What an optimal T2′ certificate looks like

Example 1: the nitrate radical, in 6-31G

The nitrate radical (NO₃, SMILES O=[N+]([O-])[O], with its heavy atoms numbered from the left). Its nuclei are fixed at these points, in Å:
O1 0 0 1.219
N 0 0 0
O3 −1.056 0 −0.609
O4 1.056 0 −0.609
We keep 23 electrons in 32 localized ROHF/6-31G orbitals of the doublet, and freeze 8 core electrons. Filled in Hartree–Fock: 1 = s(O1), 2 = σ(O1–N), 3 = πy(O1–N), 4 = p(O1) + p(O4), 5 = σ(N–O3), 6 = πy(N–O3), 7 = σ(N–O4), 8 = πy(N–O4), 9 = s(O3), 10 = p(O3) − p(O4), 11 = s(O4). Half filled: 12 = px(O1) − p(O3) − p(O4). Empty: 13 = σ*(O1–N), 14 = py(O1) − py(N) + py(O3) + py(O4), 15 = σ*(N–O3), 16 = σ*(N–O4). Outer (empty, and beyond the valence shells): 17–20 = s, px, py, pz on O1; 21–24 = s, px, py, pz on N; 25–28 = s, px, py, pz on O3; 29–32 = s, px, py, pz on O4.

H is the Hamiltonian in these orbitals, defined by its integrals rounded to doubles, and E₀ is its lowest doublet energy, in this finite basis and not the continuum. Energies are in millihartree, measured from the Hartree–Fock energy, rounded to −278.57732 hartree. Hartree–Fock means the solution that our iterations reach, which need not be the lowest. Bounds are proved, rounding errors included, and other numbers are only computed. The bounds are rounded outwards, and the windows between them come from the printed numbers. A solve can stop short of its optimum, usually by under 0.1 millihartree, so two solves of the same program can differ slightly.

A lower bound L comes from a semidefinite program that writes H − L as a sum of squares, plus terms that vanish at this electron number and spin. The P, Q and G conditions supply the squares O†O in which O is a sum of terms a_p a_q (P), of terms a†_p a†_q (Q), or of terms a†_p a_q and a constant (G). The T2′ condition supplies (C + u)†(C + u) + (C + v)(C + v)†, whose three-body parts cancel. Here C is a sum of cubic terms a†_p a_q a_r, and u and v are sums of single annihilators. We take the state with S_z = S, and use the terms of T2′ that change S_z by ½. The dual program minimizes the energy over one- and two-electron density matrices that give the vanishing terms a zero mean and no allowed square a negative one. No real state need have these relaxed density matrices. A square's mean is a quadratic form in its coefficients, so each condition says that this form's matrix has no negative eigenvalue. To write it, we normal-order the terms with respect to Hartree–Fock, and count distinct products of spin-orbital operators as orthonormal.

An upper bound comes from a trial state, for which we try two or more choices of orbitals and starting point, suggested by a rough solve with T2′, and keep the most promising. Apart from the bound, we compute the state's second-order perturbation correction, from a random sample of its terms if there are too many to sum. After the rough solve, each solve starts near the trial state's density matrices or from an earlier solution, so a relaxed value that hardly affects the lower bound can stay too close to the trial state's.

A selected-CI trial state of about 1 million determinants in localized orbitals gives E₀ ≤ −548.1, and second-order perturbation theory would lower its energy by 22.1. P, Q and G give E₀ ≥ −738.8, so the window between the bounds is 190.7 wide. Adding T2′ gives E₀ ≥ −581.8, a window of 33.7.

Where the energy is. The pair energy of two occupied orbitals is the mean of the terms of H that move an electron from each into the empty orbitals.
pair (a selection) | in the trial state | relaxed, with P, Q and G | relaxed, with T2′ too
2,2: σ(O1–N), σ(O1–N) | −14.9 | −21.5 | −15.8
2,3: σ(O1–N), πy(O1–N) | −21.1 | −26.5 | −22.4
3,3: πy(O1–N), πy(O1–N) | −15.0 | −20.0 | −15.6
5,5: σ(N–O3), σ(N–O3) | −14.9 | −21.4 | −15.7
5,6: σ(N–O3), πy(N–O3) | −21.0 | −26.4 | −22.3
7,7: σ(N–O4), σ(N–O4) | −15.0 | −21.6 | −15.9
7,8: σ(N–O4), πy(N–O4) | −21.2 | −26.7 | −22.5
8,11: πy(N–O4), s(O4) | −11.8 | −16.3 | −13.1

Where the slack is. The certificate isn't unique, since a conserved quantity such as N̂ times an annihilator can be moved between C and u and v. We move all of those out of C, which makes its coefficients traceless. A block's weight is the sum of its squared coefficients, its rank counts its orthogonal squares that weigh over 1 millihartree, and its slack is the mean of its squares in the trial state. The slacks add up to the window, apart from rounding. With T2′, the ranks can depend on how many squares our solver starts with, and need not be what the optimum requires. With P, Q and G alone:
block | rank | weight | slack
same-spin P | 267 | 21000 | 9.74
opposite-spin P | 339 | 22000 | 17.34
same-spin Q | 36 | 1500 | 4.18
opposite-spin Q | 69 | 5400 | 18.42
spin-conserving G | 411 | 53000 | 121.77
spin-flip G | 297 | 12000 | 19.19
With T2′:
block | rank | weight | slack
same-spin P | 76 | 1300 | 0.01
opposite-spin P | 103 | 4400 | 0.18
same-spin Q | 4 | 29 | 0.02
opposite-spin Q | 19 | 1700 | 0.90
spin-conserving G | 34 | 5400 | 6.31
spin-flip G | 8 | 44 | 0.00
T2′ | 69 | 57000 | 26.15

Dressed annihilators. The Hartree–Fock state is annihilated by a_s if s is empty and by a†_s if s is filled. So call a_s the leading term of s, in u if s is empty and in v if it is filled. Let Z be the Gram matrix of the T2′ squares' coefficients, and let W be its block on the leading terms. Column s of Z W⁻¹ defines a square τ_s with the coefficient 1 on the leading term of s and 0 on the other leading terms. Here W is nearly singular, so in forming the τ_s we don't count the leading term of 12↓. With no repulsion, W could be f − μ on the empty orbitals and μ − f on the filled ones, for the Fock matrix f and a Fermi level μ. The table compares them, for the valence orbitals and one outer orbital of each type. It then gives, in thousandths, the trial state's mean of the leading term's square alone (n_s or 1 − n_s, for one spin), its mean of τ_s, and the mean of τ_s at the relaxed density matrices of P, Q and G, where a negative value is a violation. We start the solver with each W_ss near |f_ss − μ|. We stop it once the bound has settled, so a W_ss that hardly affects the bound can still be well off its optimal value.
orbital (a selection) | f_ss | W_ss | leading term alone | τ_s | τ_s, relaxed
1↑ s(O1) | −1097 | 551 | 7.2 | 0.92 | −6.3
1↓ s(O1) | −1048 | 433 | 7.9 | 1.15 | −8.0
2↑ σ(O1–N) | −1406 | 861 | 14.3 | 0.98 | −8.6
2↓ σ(O1–N) | −1393 | 758 | 14.0 | 1.33 | −8.9
3↑ πy(O1–N) | −681 | 227 | 33.3 | 2.97 | −15.7
3↓ πy(O1–N) | −669 | 114 | 31.0 | 12.87 | −27.8
4↑ p(O1) + p(O4) | −701 | 206 | 11.9 | 1.86 | −8.9
4↓ p(O1) + p(O4) | −522 | 54 | 54.5 | 11.05 | −28.5
5↑ σ(N–O3) | −1406 | 861 | 14.2 | 0.99 | −8.6
5↓ σ(N–O3) | −1393 | 758 | 13.9 | 1.34 | −9.0
6↑ πy(N–O3) | −681 | 227 | 33.2 | 2.99 | −15.7
6↓ πy(N–O3) | −669 | 114 | 30.9 | 12.88 | −27.9
7↑ σ(N–O4) | −1403 | 859 | 14.4 | 1.00 | −8.6
7↓ σ(N–O4) | −1391 | 755 | 14.0 | 1.35 | −8.9
8↑ πy(N–O4) | −681 | 227 | 33.0 | 2.98 | −15.7
8↓ πy(N–O4) | −669 | 114 | 30.6 | 12.84 | −27.9
9↑ s(O3) | −1097 | 551 | 7.2 | 0.94 | −6.3
9↓ s(O3) | −1048 | 433 | 7.8 | 1.16 | −8.0
10↑ p(O3) − p(O4) | −699 | 205 | 11.9 | 1.89 | −9.0
10↓ p(O3) − p(O4) | −521 | 53 | 55.0 | 10.95 | −28.4
11↑ s(O4) | −1097 | 550 | 7.2 | 0.94 | −6.3
11↓ s(O4) | −1048 | 433 | 7.8 | 1.17 | −8.0
12↑ px(O1) − p(O3) − p(O4) | −600 | 97 | 13.3 | 2.45 | 3.0
12↓ px(O1) − p(O3) − p(O4) | −149 | 0 | 90.7 | – | –
13↑ σ*(O1–N) | 549 | 424 | 19.1 | 1.63 | −15.4
13↓ σ*(O1–N) | 569 | 549 | 17.3 | 1.35 | −14.0
14↑ | 42 | 38 | 82.5 | 10.94 | −69.6
14↓ | 50 | 134 | 73.8 | 4.94 | −61.8
15↑ σ*(N–O3) | 549 | 424 | 19.1 | 1.64 | −15.4
15↓ σ*(N–O3) | 569 | 549 | 17.3 | 1.36 | −14.0
16↑ σ*(N–O4) | 549 | 424 | 19.1 | 1.65 | −15.4
16↓ σ*(N–O4) | 569 | 549 | 17.3 | 1.38 | −14.0
17↑ outer s(O1) | 1667 | 1516 | 3.5 | 0.27 | −1.0
18↑ outer px(O1) | 1148 | 1012 | 6.7 | 0.45 | −1.3
21↑ outer s(N) | 937 | 883 | 1.3 | 0.34 | −0.9
22↑ outer px(N) | 980 | 931 | 2.6 | 0.40 | −1.8

Off the diagonal, for spin up:
orbitals (a selection) | f_st | W_st
7,11 (occupied) | −337 | 276
1,2 (occupied) | −337 | 276
5,7 (occupied) | −144 | 123
2,5 (occupied) | −132 | 115
17,24 (empty) | −199 | −204
17,20 (empty) | −195 | −204
13,20 (empty) | 177 | 118
22,29 (empty) | −173 | −177

Double excitations. If the state has the amplitude t on the excitation i↑ j↓ → a↑ b↓, then to first order τ_a needs the term −t a†_b↓ a_j↓ a_i↑ and τ_i the term t a†_j↓ a_b↓ a_a↑, in order to vanish on it. First-order perturbation theory with the diagonal of f gives t = −(ai|bj)/Δ, where Δ = f_aa + f_bb − f_ii − f_jj. The trial state's counterpart is ⟨a†_a↑ a†_b↓ a_j↓ a_i↑⟩.
i,j → a,b (a selection) | (ai|bj) | Δ | first-order t | trial state | coefficient in τ_a | in τ_i
2,2 → 13,13: σ(O1–N), σ(O1–N) → σ*(O1–N), σ*(O1–N) | 202 | 3917 | −0.052 | −0.059 | 0.056 | −0.064
2,3 → 13,14: σ(O1–N), πy(O1–N) → σ*(O1–N), [py(O1) − py(N) + py(O3) + py(O4)] | 114 | 2674 | −0.043 | −0.040 | 0.041 | −0.050
2,4 → 13,12: σ(O1–N), [p(O1) + p(O4)] → σ*(O1–N), [px(O1) − p(O3) − p(O4)] | 93 | 2328 | −0.040 | −0.034 | 0.034 | −0.049
3,2 → 14,13: πy(O1–N), σ(O1–N) → [py(O1) − py(N) + py(O3) + py(O4)], σ*(O1–N) | 114 | 2685 | −0.042 | −0.039 | 0.056 | −0.051
3,3 → 14,14: πy(O1–N), πy(O1–N) → [py(O1) − py(N) + py(O3) + py(O4)], [py(O1) − py(N) + py(O3) + py(O4)] | 108 | 1442 | −0.075 | −0.070 | 0.111 | −0.106
3,4 → 14,12: πy(O1–N), [p(O1) + p(O4)] → [py(O1) − py(N) + py(O3) + py(O4)], [px(O1) − p(O3) − p(O4)] | 91 | 1096 | −0.083 | −0.092 | 0.148 | −0.138
4,4 → 18,18: [p(O1) + p(O4)], [p(O1) + p(O4)] → outer px(O1), outer px(O1) | 83 | 3575 | −0.023 | −0.024 | 0.027 | −0.020
4,10 → 15,12: [p(O1) + p(O4)], [p(O3) − p(O4)] → σ*(N–O3), [px(O1) − p(O3) − p(O4)] | 42 | 1622 | −0.026 | −0.025 | 0.035 | −0.035
5,6 → 15,14: σ(N–O3), πy(N–O3) → σ*(N–O3), [py(O1) − py(N) + py(O3) + py(O4)] | −113 | 2674 | 0.042 | 0.040 | −0.041 | 0.050
5,10 → 15,12: σ(N–O3), [p(O3) − p(O4)] → σ*(N–O3), [px(O1) − p(O3) − p(O4)] | 90 | 2327 | −0.039 | −0.033 | 0.033 | −0.048
6,4 → 14,12: πy(N–O3), [p(O1) + p(O4)] → [py(O1) − py(N) + py(O3) + py(O4)], [px(O1) − p(O3) − p(O4)] | −28 | 1096 | 0.026 | 0.026 | −0.044 | 0.041
6,5 → 14,15: πy(N–O3), σ(N–O3) → [py(O1) − py(N) + py(O3) + py(O4)], σ*(N–O3) | −113 | 2685 | 0.042 | 0.039 | −0.056 | 0.051
6,6 → 14,14: πy(N–O3), πy(N–O3) → [py(O1) − py(N) + py(O3) + py(O4)], [py(O1) − py(N) + py(O3) + py(O4)] | 108 | 1442 | −0.075 | −0.070 | 0.111 | −0.106
6,6 → 27,27: πy(N–O3), πy(N–O3) → outer py(O3), outer py(O3) | 116 | 3638 | −0.032 | −0.031 | 0.038 | −0.019
6,10 → 14,12: πy(N–O3), [p(O3) − p(O4)] → [py(O1) − py(N) + py(O3) + py(O4)], [px(O1) − p(O3) − p(O4)] | −89 | 1095 | 0.081 | 0.091 | −0.146 | 0.135
7,4 → 16,12: σ(N–O4), [p(O1) + p(O4)] → σ*(N–O4), [px(O1) − p(O3) − p(O4)] | 65 | 2325 | −0.028 | −0.024 | 0.024 | −0.035
7,7 → 16,16: σ(N–O4), σ(N–O4) → σ*(N–O4), σ*(N–O4) | 203 | 3912 | −0.052 | −0.060 | 0.056 | −0.064
7,10 → 16,12: σ(N–O4), [p(O3) − p(O4)] → σ*(N–O4), [px(O1) − p(O3) − p(O4)] | −70 | 2324 | 0.030 | 0.026 | −0.026 | 0.038
8,4 → 14,12: πy(N–O4), [p(O1) + p(O4)] → [py(O1) − py(N) + py(O3) + py(O4)], [px(O1) − p(O3) − p(O4)] | −63 | 1096 | 0.057 | 0.065 | −0.104 | 0.096
8,8 → 14,14: πy(N–O4), πy(N–O4) → [py(O1) − py(N) + py(O3) + py(O4)], [py(O1) − py(N) + py(O3) + py(O4)] | 108 | 1442 | −0.075 | −0.069 | 0.111 | −0.106
8,8 → 31,31: πy(N–O4), πy(N–O4) → outer py(O4), outer py(O4) | 116 | 3638 | −0.032 | −0.031 | 0.038 | −0.019
8,10 → 14,12: πy(N–O4), [p(O3) − p(O4)] → [py(O1) − py(N) + py(O3) + py(O4)], [px(O1) − p(O3) − p(O4)] | 68 | 1095 | −0.062 | −0.070 | 0.113 | −0.104
10,4 → 13,12: [p(O3) − p(O4)], [p(O1) + p(O4)] → σ*(O1–N), [px(O1) − p(O3) − p(O4)] | 45 | 1621 | −0.028 | −0.027 | 0.037 | −0.038

Other terms. These are the largest coefficients of a†_p↓ a_q↓ a_r↑ in some of the τ_s for spin up. Before each we give the integral (sr|pq), to which its product with a†_s contributes.

τ_4, led by p(O1) + p(O4):
p,q,r | (sr|pq) | coefficient
1,12,1: s(O1), [px(O1) − p(O3) − p(O4)], s(O1) | 61 | −0.22
4,12,12: [p(O1) + p(O4)], [px(O1) − p(O3) − p(O4)], [px(O1) − p(O3) − p(O4)] | 179 | −0.15
11,12,11: s(O4), [px(O1) − p(O3) − p(O4)], s(O4) | −43 | 0.15
17,12,17: outer s(O1), [px(O1) − p(O3) − p(O4)], outer s(O1) | 19 | −0.15
1,4,1: s(O1), [p(O1) + p(O4)], s(O1) | 77 | −0.14
18,12,18: outer px(O1), [px(O1) − p(O3) − p(O4)], outer px(O1) | 66 | −0.14
1,1,12: s(O1), s(O1), [px(O1) − p(O3) − p(O4)] | 240 | −0.13
17,18,1: outer s(O1), outer px(O1), s(O1) | 71 | −0.11

τ_10, led by p(O3) − p(O4):
p,q,r | (sr|pq) | coefficient
9,12,9: s(O3), [px(O1) − p(O3) − p(O4)], s(O3) | −60 | 0.21
11,12,11: s(O4), [px(O1) − p(O3) − p(O4)], s(O4) | 46 | −0.17
10,12,12: [p(O3) − p(O4)], [px(O1) − p(O3) − p(O4)], [px(O1) − p(O3) − p(O4)] | 179 | −0.16
25,12,25: outer s(O3), [px(O1) − p(O3) − p(O4)], outer s(O3) | −19 | 0.14
9,10,9: s(O3), [p(O3) − p(O4)], s(O3) | 74 | −0.13
9,9,12: s(O3), s(O3), [px(O1) − p(O3) − p(O4)] | −235 | 0.13
28,12,28: outer pz(O3), [px(O1) − p(O3) − p(O4)], outer pz(O3) | −53 | 0.13
29,12,29: outer s(O4), [px(O1) − p(O3) − p(O4)], outer s(O4) | 14 | −0.11

How the squares rebuild H. The term a†_s↑ a†_p↓ a_q↓ a_r↑ has the coefficient (sr|pq) in H. The T2′ squares supply it through products of a cubic term with a single operator from u or v, which can carry any of the four indices, and through products of two cubic terms. Up to rounding, the parts in each row add up to the integral.
integral (a selection) | value | single s | single r | single p | single q | two cubic terms | P | Q and G
(1,4|1,4) | 77 | 21 | 5 | 14 | 3 | 0 | 0 | 35
(2,13|2,13) | 202 | 50 | 26 | 44 | 34 | 4 | 1 | 44
(2,13|4,12) | 93 | 34 | 15 | 3 | 0 | 15 | 0 | 26
(3,14|4,12) | 91 | 20 | 6 | 7 | 0 | 36 | 0 | 21
(4,10|4,10) | 75 | 7 | 7 | 5 | 5 | 24 | 0 | 25
(4,10|12,10) | −89 | −8 | −14 | 0 | −11 | −36 | 0 | −20
(6,9|25,27) | 83 | 17 | 14 | 38 | −2 | 15 | 0 | 0
(7,16|7,16) | 203 | 50 | 26 | 44 | 34 | 4 | 1 | 44
(10,12|10,12) | 179 | 34 | 5 | 22 | 1 | 73 | 0 | 45
(17,18|17,18) | 87 | 1 | 11 | 3 | 20 | 17 | 35 | 0
(21,23|21,23) | 135 | 7 | −6 | 8 | −7 | 14 | 117 | 2

Example 2: triplet nitryl fluoride, in the valence orbitals of 6-31G

The definitions and methods carry over from above, with every symbol now referring to this example.

Triplet nitryl fluoride (FNO₂, SMILES F[N+](=O)[O-], with its heavy atoms numbered from the left). Its nuclei are fixed at these points, in Å:
F 1.335 0.067 0
N −0.093 −0.284 0
O3 −0.71 0.087 −1.02
O4 −0.71 0.087 1.02
We keep 24 electrons in 16 localized ROHF/6-31G valence orbitals of the triplet, freeze 8 core electrons and leave out everything beyond the span of the intrinsic atomic orbitals (built on a minimal ANO-RCC basis). Filled in Hartree–Fock: 1 = s(F), 2 = pz(F), 3 = p(F), 4 = σ(F–N), 5 = sp(N), 6 = σ(N–O3), 7 = σ(N–O4), 8 = s(O3), 9 = p(O3), 10 = s(O4), 11 = p(O4). Half filled: 12 = p′(O3), 13 = p′(O4). Empty: 14 = σ*(F–N), 15 = σ*(N–O3), 16 = σ*(N–O4).

H is the Hamiltonian in these orbitals, defined by its integrals rounded to doubles, and E₀ is its lowest triplet energy, in this finite basis and not the continuum. Energies are in millihartree, measured from the Hartree–Fock energy, rounded to −303.22214 hartree.

A selected-CI trial state of about 500,000 determinants in natural orbitals gives E₀ ≤ −165.9, and second-order perturbation theory would lower its energy by less than 0.01. P, Q and G give E₀ ≥ −210.3, so the window between the bounds is 44.4 wide. Adding T2′ gives E₀ ≥ −168.7, a window of 2.8.

Where the energy is.
pair (a selection) | in the trial state | relaxed, with P, Q and G | relaxed, with T2′ too
4,4: σ(F–N), σ(F–N) | −26.3 | −27.6 | −26.2
4,7: σ(F–N), σ(N–O4) | −3.0 | −3.7 | −3.0
5,5: sp(N), sp(N) | −1.4 | −2.4 | −1.4
6,6: σ(N–O3), σ(N–O3) | −14.9 | −18.3 | −15.0
6,7: σ(N–O3), σ(N–O4) | −3.3 | −4.1 | −3.3
6,9: σ(N–O3), p(O3) | −5.6 | −7.1 | −5.8

Where the slack is. With P, Q and G alone:
block | rank | weight | slack
same-spin P | 1 | 39 | 0.13
opposite-spin P | 5 | 390 | 1.37
same-spin Q | 128 | 13000 | 4.36
opposite-spin Q | 144 | 21000 | 7.60
spin-conserving G | 83 | 14000 | 26.47
spin-flip G | 68 | 5100 | 4.43
With T2′:
block | rank | weight | slack
same-spin P | 0 | under 1 | 0.00
opposite-spin P | 0 | under 1 | 0.00
same-spin Q | 65 | 4800 | 0.01
opposite-spin Q | 66 | 10000 | 0.16
spin-conserving G | 12 | 760 | 0.27
spin-flip G | 21 | 640 | 0.03
T2′ | 38 | 16000 | 2.26

Dressed annihilators. Here W is nearly singular, so in forming the τ_s we don't count the leading term of 9↓.
orbital | f_ss | W_ss | leading term alone | τ_s | τ_s, relaxed
1↑ s(F) | −1448 | 859 | 1.8 | 0.01 | −0.2
1↓ s(F) | −1442 | 739 | 2.5 | 0.04 | −0.5
2↑ pz(F) | −698 | 207 | 1.3 | 0.07 | 0.2
2↓ pz(F) | −696 | 102 | 2.5 | 0.20 | 0.3
3↑ p(F) | −699 | 162 | 1.0 | 0.10 | 0.2
3↓ p(F) | −693 | 101 | 10.6 | 0.32 | 0.6
4↑ σ(F–N) | −989 | 519 | 25.5 | 0.18 | −3.3
4↓ σ(F–N) | −967 | 380 | 33.9 | 0.45 | −7.5
5↑ sp(N) | −878 | 345 | 4.6 | 0.18 | −0.9
5↓ sp(N) | −699 | 182 | 56.5 | 0.91 | −17.4
6↑ σ(N–O3) | −1334 | 823 | 13.4 | 0.14 | −3.3
6↓ σ(N–O3) | −1289 | 684 | 16.8 | 0.24 | −6.6
7↑ σ(N–O4) | −1334 | 823 | 13.4 | 0.14 | −3.3
7↓ σ(N–O4) | −1289 | 685 | 16.8 | 0.22 | −6.7
8↑ s(O3) | −1155 | 571 | 2.6 | 0.07 | −0.8
8↓ s(O3) | −1027 | 451 | 3.8 | 0.16 | −1.5
9↑ p(O3) | −672 | 195 | 12.0 | 0.44 | −1.0
9↓ p(O3) | −634 | 54 | 74.8 | – | –
10↑ s(O4) | −1155 | 572 | 2.6 | 0.08 | −0.8
10↓ s(O4) | −1027 | 455 | 3.8 | 0.16 | −1.5
11↑ p(O4) | −672 | 195 | 12.0 | 0.44 | −1.0
11↓ p(O4) | −634 | 54 | 74.8 | 2.68 | −24.3
12↑ p′(O3) | −643 | 96 | 13.0 | 0.67 | −1.0
12↓ p′(O3) | 82 | 75 | 107.5 | 3.50 | −4.7
13↑ p′(O4) | −643 | 97 | 13.0 | 0.67 | −1.0
13↓ p′(O4) | 82 | 75 | 107.5 | 3.51 | −4.9
14↑ σ*(F–N) | 218 | 105 | 68.0 | 1.89 | −16.0
14↓ σ*(F–N) | 246 | 254 | 47.1 | 0.60 | −26.7
15↑ σ*(N–O3) | 505 | 335 | 24.0 | 0.44 | −8.6
15↓ σ*(N–O3) | 554 | 528 | 17.4 | 0.23 | −9.2
16↑ σ*(N–O4) | 505 | 335 | 24.0 | 0.44 | −8.6
16↓ σ*(N–O4) | 554 | 529 | 17.4 | 0.23 | −9.2

Off the diagonal, for spin up:
orbitals (a selection) | f_st | W_st
7,10 (occupied) | −345 | 263
1,4 (occupied) | −334 | 238
6,7 (occupied) | −174 | 148
4,7 (occupied) | −101 | 79
14,15 (empty) | 65 | 50
15,16 (empty) | −17 | −14

Double excitations.
i,j → a,b (a selection) | (ai|bj) | Δ | first-order t | trial state | coefficient in τ_a | in τ_i
1,1 → 14,14: s(F), s(F) → σ*(F–N), σ*(F–N) | 60 | 3354 | −0.018 | −0.019 | 0.015 | −0.031
1,4 → 14,14: s(F), σ(F–N) → σ*(F–N), σ*(F–N) | −11 | 2879 | 0.004 | 0.025 | −0.021 | 0.027
4,1 → 14,14: σ(F–N), s(F) → σ*(F–N), σ*(F–N) | −11 | 2895 | 0.004 | 0.026 | −0.027 | 0.019
4,4 → 14,12: σ(F–N), σ(F–N) → σ*(F–N), p′(O3) | −28 | 2256 | 0.012 | 0.023 | −0.026 | 0.027
4,4 → 14,14: σ(F–N), σ(F–N) → σ*(F–N), σ*(F–N) | 205 | 2420 | −0.085 | −0.121 | 0.116 | −0.150
4,9 → 14,14: σ(F–N), p(O3) → σ*(F–N), σ*(F–N) | −4 | 2087 | 0.002 | 0.018 | −0.028 | 0.016
6,5 → 15,12: σ(N–O3), sp(N) → σ*(N–O3), p′(O3) | 93 | 2620 | −0.035 | −0.047 | 0.051 | −0.046
6,9 → 15,14: σ(N–O3), p(O3) → σ*(N–O3), σ*(F–N) | −56 | 2719 | 0.021 | 0.025 | −0.023 | 0.028
7,7 → 16,16: σ(N–O4), σ(N–O4) → σ*(N–O4), σ*(N–O4) | 203 | 3682 | −0.055 | −0.071 | 0.066 | −0.079
8,8 → 15,15: s(O3), s(O3) → σ*(N–O3), σ*(N–O3) | 58 | 3241 | −0.018 | −0.023 | 0.022 | −0.028
9,3 → 14,12: p(O3), p(F) → σ*(F–N), p′(O3) | −5 | 1665 | 0.003 | 0.020 | −0.012 | 0.013
9,4 → 14,12: p(O3), σ(F–N) → σ*(F–N), p′(O3) | 10 | 1939 | −0.005 | −0.024 | 0.017 | −0.019
9,5 → 14,12: p(O3), sp(N) → σ*(F–N), p′(O3) | −36 | 1671 | 0.022 | 0.050 | −0.057 | 0.044
11,7 → 14,16: p(O4), σ(N–O4) → σ*(F–N), σ*(N–O4) | −56 | 2733 | 0.020 | 0.026 | −0.036 | 0.029
11,9 → 14,13: p(O4), p(O3) → σ*(F–N), p′(O4) | −5 | 1606 | 0.003 | 0.033 | −0.014 | 0.008
11,11 → 14,14: p(O4), p(O4) → σ*(F–N), σ*(F–N) | 30 | 1770 | −0.017 | −0.020 | 0.027 | −0.022
12,3 → 14,12: p′(O3), p(F) → σ*(F–N), p′(O3) | −4 | 1636 | 0.002 | 0.020 | −0.008 | 0.011
12,5 → 14,12: p′(O3), sp(N) → σ*(F–N), p′(O3) | −14 | 1642 | 0.009 | 0.030 | −0.033 | 0.022
12,5 → 16,12: p′(O3), sp(N) → σ*(N–O4), p′(O3) | 18 | 1929 | −0.009 | −0.024 | 0.026 | −0.023
12,11 → 14,12: p′(O3), p(O4) → σ*(F–N), p′(O3) | −3 | 1577 | 0.002 | 0.028 | −0.016 | 0.006
13,4 → 14,14: p′(O4), σ(F–N) → σ*(F–N), σ*(F–N) | −23 | 2074 | 0.011 | 0.032 | −0.031 | 0.051

Other terms.

τ_6, led by σ(N–O3):
p,q,r | (sr|pq) | coefficient
8,8,15: s(O3), s(O3), σ*(N–O3) | −167 | 0.13
9,9,15: p(O3), p(O3), σ*(N–O3) | −156 | 0.11
12,12,15: p′(O3), p′(O3), σ*(N–O3) | −131 | 0.11
6,15,15: σ(N–O3), σ*(N–O3), σ*(N–O3) | 203 | −0.08
16,16,15: σ*(N–O4), σ*(N–O4), σ*(N–O3) | 114 | −0.06
7,7,15: σ(N–O4), σ(N–O4), σ*(N–O3) | 110 | −0.06
6,8,15: σ(N–O3), s(O3), σ*(N–O3) | −33 | 0.05
5,5,15: sp(N), sp(N), σ*(N–O3) | 98 | −0.05

τ_13, led by p′(O4):
p,q,r | (sr|pq) | coefficient
8,8,15: s(O3), s(O3), σ*(N–O3) | 49 | −0.17
2,2,14: pz(F), pz(F), σ*(F–N) | −50 | 0.16
1,1,14: s(F), s(F), σ*(F–N) | −53 | 0.16
9,9,15: p(O3), p(O3), σ*(N–O3) | 47 | −0.15
12,12,15: p′(O3), p′(O3), σ*(N–O3) | 41 | −0.14
10,13,10: s(O4), p′(O4), s(O4) | 124 | −0.14
3,3,14: p(F), p(F), σ*(F–N) | −51 | 0.13
5,13,13: sp(N), p′(O4), p′(O4) | −108 | 0.13

How the squares rebuild H.
integral (a selection) | value | single s | single r | single p | single q | two cubic terms | P | Q and G
(1,2|1,2) | 166 | 16 | 1 | 15 | 2 | 3 | 0 | 130
(1,3|1,3) | 167 | 17 | 0 | 18 | 3 | −3 | 0 | 131
(4,14|4,14) | 205 | 66 | 11 | 45 | 28 | 27 | 0 | 27
(5,12|5,12) | 89 | 22 | 0 | 12 | 4 | 17 | 0 | 34
(5,12|6,15) | 93 | 13 | 0 | 27 | 22 | 13 | 0 | 17
(5,13|11,14) | −36 | −8 | 0 | −3 | −9 | −10 | 0 | −7
(6,15|6,15) | 203 | 57 | 22 | 47 | 35 | 10 | 0 | 32
(8,12|8,12) | 124 | 4 | 0 | 2 | 3 | 1 | 0 | 113
(13,16|13,16) | 33 | 3 | 8 | 0 | 12 | 3 | 0 | 7
(14,15|14,15) | 32 | 3 | 10 | 2 | 13 | 3 | 0 | 1